An exotic atom with one τ⁻, two K⁻, one π⁻ and one μ⁻ around a charge 6

One τ⁻, two K⁻, one π⁻ and one μ⁻, with masses rounded to 17, 14/3, 4/3 and 1, move in the continuum around a fixed point charge, with Coulomb forces alone: H = Σ (pᵢ²/(2mᵢ) − 6/rᵢ) + Σ 1/rᵢⱼ. The K⁻ are bosons. Bound the lowest energy E.

Final and intermediate bounds are rounded outwards (lower ones down, upper ones up). Gaps come from the printed bounds.

1. No repulsion. The 1s orbitals have exponents 102, 28, 8 and 6 and energies −306, −84, −24 and −18, so E ≥ −306 − 2·84 − 24 − 18 = −516.

2. Pair projections. By Cauchy–Schwarz, 1/rᵢⱼ is at least 1/⟨rᵢⱼ⟩ times the projector on both being in 1s. For 1s exponents a and b, ⟨r⟩ = 3/(2a) + 3/(2b) − (3a² + 7ab + 3b²)/(2(a + b)³). With lengths in units of 1/6:
τ⁻K⁻: ⟨r⟩ = 3/34 + 3/(28/3) − (3·17² + 7·17·(14/3) + 3·(14/3)²)/(2·(65/3)³) ≤ 0.3366, and 6/0.3366 ≥ 17.82
τ⁻π⁻: ⟨r⟩ = 3/34 + 3/(8/3) − (3·17² + 7·17·(4/3) + 3·(4/3)²)/(2·(55/3)³) ≤ 1.130, and 6/1.130 ≥ 5.30
τ⁻μ⁻: ⟨r⟩ = 3/34 + 3/2 − (3·17² + 7·17 + 3·1²)/(2·18³) ≤ 1.504, and 6/1.504 ≥ 3.98
K⁻K⁻: ⟨r⟩ = 35/(16·(14/3)) ≤ 0.4688, and 6/0.4688 ≥ 12.79
K⁻π⁻: ⟨r⟩ = 3/(28/3) + 3/(8/3) − (3·(14/3)² + 7·(14/3)·(4/3) + 3·(4/3)²)/(2·6³) ≤ 1.183, and 6/1.183 ≥ 5.07
K⁻μ⁻: ⟨r⟩ = 3/(28/3) + 3/2 − (3·(14/3)² + 7·(14/3) + 3·1²)/(2·(17/3)³) ≤ 1.544, and 6/1.544 ≥ 3.88
π⁻μ⁻: ⟨r⟩ = 3/(8/3) + 3/2 − (3·(4/3)² + 7·(4/3) + 3·1²)/(2·(7/3)³) ≤ 1.930, and 6/1.930 ≥ 3.10
Leaving 1s costs at least 229.5 for τ⁻, 63 for K⁻, 18 for π⁻ and 13.5 for μ⁻. The projectors commute, so it's enough to list the extra energy by how many of each species stay in 1s:
(1, 2, 1, 1): 2·17.82 + 5.30 + 3.98 + 12.79 + 2·5.07 + 2·3.88 + 3.10 = 78.71
(1, 2, 1, 0): 13.5 + 2·17.82 + 5.30 + 12.79 + 2·5.07 = 77.37
(1, 2, 0, 1): 18 + 2·17.82 + 3.98 + 12.79 + 2·3.88 = 78.17
(1, 2, 0, 0): 18 + 13.5 + 2·17.82 + 12.79 = 79.93
(1, 1, 1, 1): 63 + 17.82 + 5.30 + 3.98 + 5.07 + 3.88 + 3.10 = 102.15
(1, 1, 1, 0): 63 + 13.5 + 17.82 + 5.30 + 5.07 = 104.69
(0, 2, 1, 1): 229.5 + 12.79 + 2·5.07 + 2·3.88 + 3.10 = 263.29
In all other cases the excitations alone cost more than the first row. The least is at (1, 2, 1, 0), so E ≥ −516 + 77.37 ≥ −438.7.

3. A trial state. The orbital e^(−ar) has ⟨p²⟩ = a² and ⟨1/r⟩ = a, and repels e^(−br) by ab(a² + 3ab + b²)/(a + b)³. Use e^(−100r) for τ⁻, e^(−23r) for K⁻, e^(−4r) for π⁻ and e^(−3r) for μ⁻.
τ⁻: 100²/34 − 6·100 ≤ −305.8
K⁻: 23²/(28/3) − 6·23 ≤ −81.3
π⁻: 4²/(8/3) − 6·4 = −18
μ⁻: 3²/2 − 6·3 = −13.5
τ⁻K⁻: ⟨1/r⟩ = 100·23·(100² + 3·100·23 + 23²)/123³ ≤ 21.55
τ⁻π⁻: ⟨1/r⟩ = 100·4·(100² + 3·100·4 + 4²)/104³ ≤ 3.99
τ⁻μ⁻: ⟨1/r⟩ = 100·3·(100² + 3·100·3 + 3²)/103³ ≤ 3.00
K⁻K⁻: ⟨1/r⟩ = 5·23/8 ≤ 14.38
K⁻π⁻: ⟨1/r⟩ = 23·4·(23² + 3·23·4 + 4²)/27³ ≤ 3.84
K⁻μ⁻: ⟨1/r⟩ = 23·3·(23² + 3·23·3 + 3²)/26³ ≤ 2.93
π⁻μ⁻: ⟨1/r⟩ = 4·3·(4² + 3·4·3 + 3²)/7³ ≤ 2.14
E ≤ −305.8 − 2·81.3 − 18 − 13.5 + 2·21.55 + 3.99 + 3.00 + 14.38 + 2·3.84 + 2·2.93 + 2.14 = −1679/4 ≤ −419.7.

Result: −438.7 ≤ E ≤ −419.7. The gap is 19.7% of the trial energy's rise above step 1, 96.3. The trial orbitals correspond to charges of about 5.88 for τ⁻, 4.93 for K⁻, 3.00 for π⁻ and 3.00 for μ⁻. Step 2 is limited by the escape of one μ⁻ from 1s, which saves 1.34 against (1, 2, 1, 1).

Second case. One τ⁻, two K⁻, one π⁻ and one μ⁻, with masses rounded to 17, 14/3, 4/3 and 1, move in the continuum around a fixed point charge, with Coulomb forces alone: H = Σ (pᵢ²/(2mᵢ) − 8/rᵢ) + Σ 1/rᵢⱼ.

1. No repulsion. The 1s orbitals have exponents 136, 112/3, 32/3 and 8 and energies −544, −448/3, −128/3 and −32, so E ≥ −544 − 2·(448/3) − 128/3 − 32 = −2752/3 ≥ −917.4.

2. Pair projections. With lengths in units of 1/8:
τ⁻K⁻: ⟨r⟩ = 3/34 + 3/(28/3) − (3·17² + 7·17·(14/3) + 3·(14/3)²)/(2·(65/3)³) ≤ 0.3366, and 8/0.3366 ≥ 23.76
τ⁻π⁻: ⟨r⟩ = 3/34 + 3/(8/3) − (3·17² + 7·17·(4/3) + 3·(4/3)²)/(2·(55/3)³) ≤ 1.130, and 8/1.130 ≥ 7.07
τ⁻μ⁻: ⟨r⟩ = 3/34 + 3/2 − (3·17² + 7·17 + 3·1²)/(2·18³) ≤ 1.504, and 8/1.504 ≥ 5.31
K⁻K⁻: ⟨r⟩ = 35/(16·(14/3)) ≤ 0.4688, and 8/0.4688 ≥ 17.06
K⁻π⁻: ⟨r⟩ = 3/(28/3) + 3/(8/3) − (3·(14/3)² + 7·(14/3)·(4/3) + 3·(4/3)²)/(2·6³) ≤ 1.183, and 8/1.183 ≥ 6.76
K⁻μ⁻: ⟨r⟩ = 3/(28/3) + 3/2 − (3·(14/3)² + 7·(14/3) + 3·1²)/(2·(17/3)³) ≤ 1.544, and 8/1.544 ≥ 5.18
π⁻μ⁻: ⟨r⟩ = 3/(8/3) + 3/2 − (3·(4/3)² + 7·(4/3) + 3·1²)/(2·(7/3)³) ≤ 1.930, and 8/1.930 ≥ 4.14
Leaving 1s costs at least 408 for τ⁻, 112 for K⁻, 32 for π⁻ and 24 for μ⁻.
(1, 2, 1, 1): 2·23.76 + 7.07 + 5.31 + 17.06 + 2·6.76 + 2·5.18 + 4.14 = 104.98
(1, 2, 1, 0): 24 + 2·23.76 + 7.07 + 17.06 + 2·6.76 = 109.17
(1, 2, 0, 1): 32 + 2·23.76 + 5.31 + 17.06 + 2·5.18 = 112.25
(1, 2, 0, 0): 32 + 24 + 2·23.76 + 17.06 = 120.58
(1, 1, 1, 1): 112 + 23.76 + 7.07 + 5.31 + 6.76 + 5.18 + 4.14 = 164.22
(0, 2, 1, 1): 408 + 17.06 + 2·6.76 + 2·5.18 + 4.14 = 453.08
In all other cases the excitations alone cost more than the first row. The least is at (1, 2, 1, 1), so E ≥ −2752/3 + 104.98 ≥ −812.4.

3. A trial state. Use e^(−135r) for τ⁻, e^(−32r) for K⁻, e^(−7r) for π⁻ and e^(−5r) for μ⁻.
τ⁻: 135²/34 − 8·135 ≤ −543.9
K⁻: 32²/(28/3) − 8·32 ≤ −146.2
π⁻: 7²/(8/3) − 8·7 ≤ −37.6
μ⁻: 5²/2 − 8·5 = −27.5
τ⁻K⁻: ⟨1/r⟩ = 135·32·(135² + 3·135·32 + 32²)/167³ ≤ 29.88
τ⁻π⁻: ⟨1/r⟩ = 135·7·(135² + 3·135·7 + 7²)/142³ ≤ 6.97
τ⁻μ⁻: ⟨1/r⟩ = 135·5·(135² + 3·135·5 + 5²)/140³ ≤ 4.99
K⁻K⁻: ⟨1/r⟩ = 5·32/8 = 20
K⁻π⁻: ⟨1/r⟩ = 32·7·(32² + 3·32·7 + 7²)/39³ ≤ 6.59
K⁻μ⁻: ⟨1/r⟩ = 32·5·(32² + 3·32·5 + 5²)/37³ ≤ 4.83
π⁻μ⁻: ⟨1/r⟩ = 7·5·(7² + 3·7·5 + 5²)/12³ ≤ 3.63
E ≤ −543.9 − 2·146.2 − 37.6 − 27.5 + 2·29.88 + 6.97 + 4.99 + 20 + 2·6.59 + 2·4.83 + 3.63 ≤ −783.2.

Result: −812.4 ≤ E ≤ −783.2. The gap is 21.8% of the trial energy's rise above step 1, 134.2. The trial orbitals correspond to charges of about 7.94 for τ⁻, 6.86 for K⁻, 5.25 for π⁻ and 5.00 for μ⁻.

Third case. One τ⁻, two K⁻, one π⁻ and one μ⁻, with masses rounded to 17, 14/3, 4/3 and 1, move in the continuum around a fixed point charge, with Coulomb forces alone: H = Σ (pᵢ²/(2mᵢ) − 10/rᵢ) + Σ 1/rᵢⱼ.

1. No repulsion. The 1s orbitals have exponents 170, 140/3, 40/3 and 10 and energies −850, −700/3, −200/3 and −50, so E ≥ −850 − 2·(700/3) − 200/3 − 50 = −4300/3 ≥ −1433.4.

2. Pair projections. With lengths in units of 1/10:
τ⁻K⁻: ⟨r⟩ = 3/34 + 3/(28/3) − (3·17² + 7·17·(14/3) + 3·(14/3)²)/(2·(65/3)³) ≤ 0.3366, and 10/0.3366 ≥ 29.70
τ⁻π⁻: ⟨r⟩ = 3/34 + 3/(8/3) − (3·17² + 7·17·(4/3) + 3·(4/3)²)/(2·(55/3)³) ≤ 1.130, and 10/1.130 ≥ 8.84
τ⁻μ⁻: ⟨r⟩ = 3/34 + 3/2 − (3·17² + 7·17 + 3·1²)/(2·18³) ≤ 1.504, and 10/1.504 ≥ 6.64
K⁻K⁻: ⟨r⟩ = 35/(16·(14/3)) ≤ 0.4688, and 10/0.4688 ≥ 21.33
K⁻π⁻: ⟨r⟩ = 3/(28/3) + 3/(8/3) − (3·(14/3)² + 7·(14/3)·(4/3) + 3·(4/3)²)/(2·6³) ≤ 1.183, and 10/1.183 ≥ 8.45
K⁻μ⁻: ⟨r⟩ = 3/(28/3) + 3/2 − (3·(14/3)² + 7·(14/3) + 3·1²)/(2·(17/3)³) ≤ 1.544, and 10/1.544 ≥ 6.47
π⁻μ⁻: ⟨r⟩ = 3/(8/3) + 3/2 − (3·(4/3)² + 7·(4/3) + 3·1²)/(2·(7/3)³) ≤ 1.930, and 10/1.930 ≥ 5.18
Leaving 1s costs at least 637.5 for τ⁻, 175 for K⁻, 50 for π⁻ and 37.5 for μ⁻.
(1, 2, 1, 1): 2·29.70 + 8.84 + 6.64 + 21.33 + 2·8.45 + 2·6.47 + 5.18 = 131.23
(1, 2, 1, 0): 37.5 + 2·29.70 + 8.84 + 21.33 + 2·8.45 = 143.97
(1, 2, 0, 1): 50 + 2·29.70 + 6.64 + 21.33 + 2·6.47 = 150.31
(1, 2, 0, 0): 50 + 37.5 + 2·29.70 + 21.33 = 168.23
(1, 1, 1, 1): 175 + 29.70 + 8.84 + 6.64 + 8.45 + 6.47 + 5.18 = 240.28
(0, 2, 1, 1): 637.5 + 21.33 + 2·8.45 + 2·6.47 + 5.18 = 693.85
In all other cases the excitations alone cost more than the first row. The least is at (1, 2, 1, 1), so E ≥ −4300/3 + 131.23 ≥ −1302.2.

3. A trial state. Use e^(−170r) for τ⁻, e^(−41r) for K⁻, e^(−10r) for π⁻ and e^(−7r) for μ⁻.
τ⁻: 170²/34 − 10·170 = −850
K⁻: 41²/(28/3) − 10·41 ≤ −229.8
π⁻: 10²/(8/3) − 10·10 = −62.5
μ⁻: 7²/2 − 10·7 = −45.5
τ⁻K⁻: ⟨1/r⟩ = 170·41·(170² + 3·170·41 + 41²)/211³ ≤ 38.21
τ⁻π⁻: ⟨1/r⟩ = 170·10·(170² + 3·170·10 + 10²)/180³ ≤ 9.94
τ⁻μ⁻: ⟨1/r⟩ = 170·7·(170² + 3·170·7 + 7²)/177³ ≤ 6.98
K⁻K⁻: ⟨1/r⟩ = 5·41/8 ≤ 25.63
K⁻π⁻: ⟨1/r⟩ = 41·10·(41² + 3·41·10 + 10²)/51³ ≤ 9.31
K⁻μ⁻: ⟨1/r⟩ = 41·7·(41² + 3·41·7 + 7²)/48³ ≤ 6.73
π⁻μ⁻: ⟨1/r⟩ = 10·7·(10² + 3·10·7 + 7²)/17³ ≤ 5.12
E ≤ −850 − 2·229.8 − 62.5 − 45.5 + 2·38.21 + 9.94 + 6.98 + 25.63 + 2·9.31 + 2·6.73 + 5.12 ≤ −1261.4.

Result: −1302.2 ≤ E ≤ −1261.4. The gap is 23.7% of the trial energy's rise above step 1, 172. The trial orbitals correspond to charges of about 10.0 for τ⁻, 8.79 for K⁻, 7.50 for π⁻ and 7.00 for μ⁻.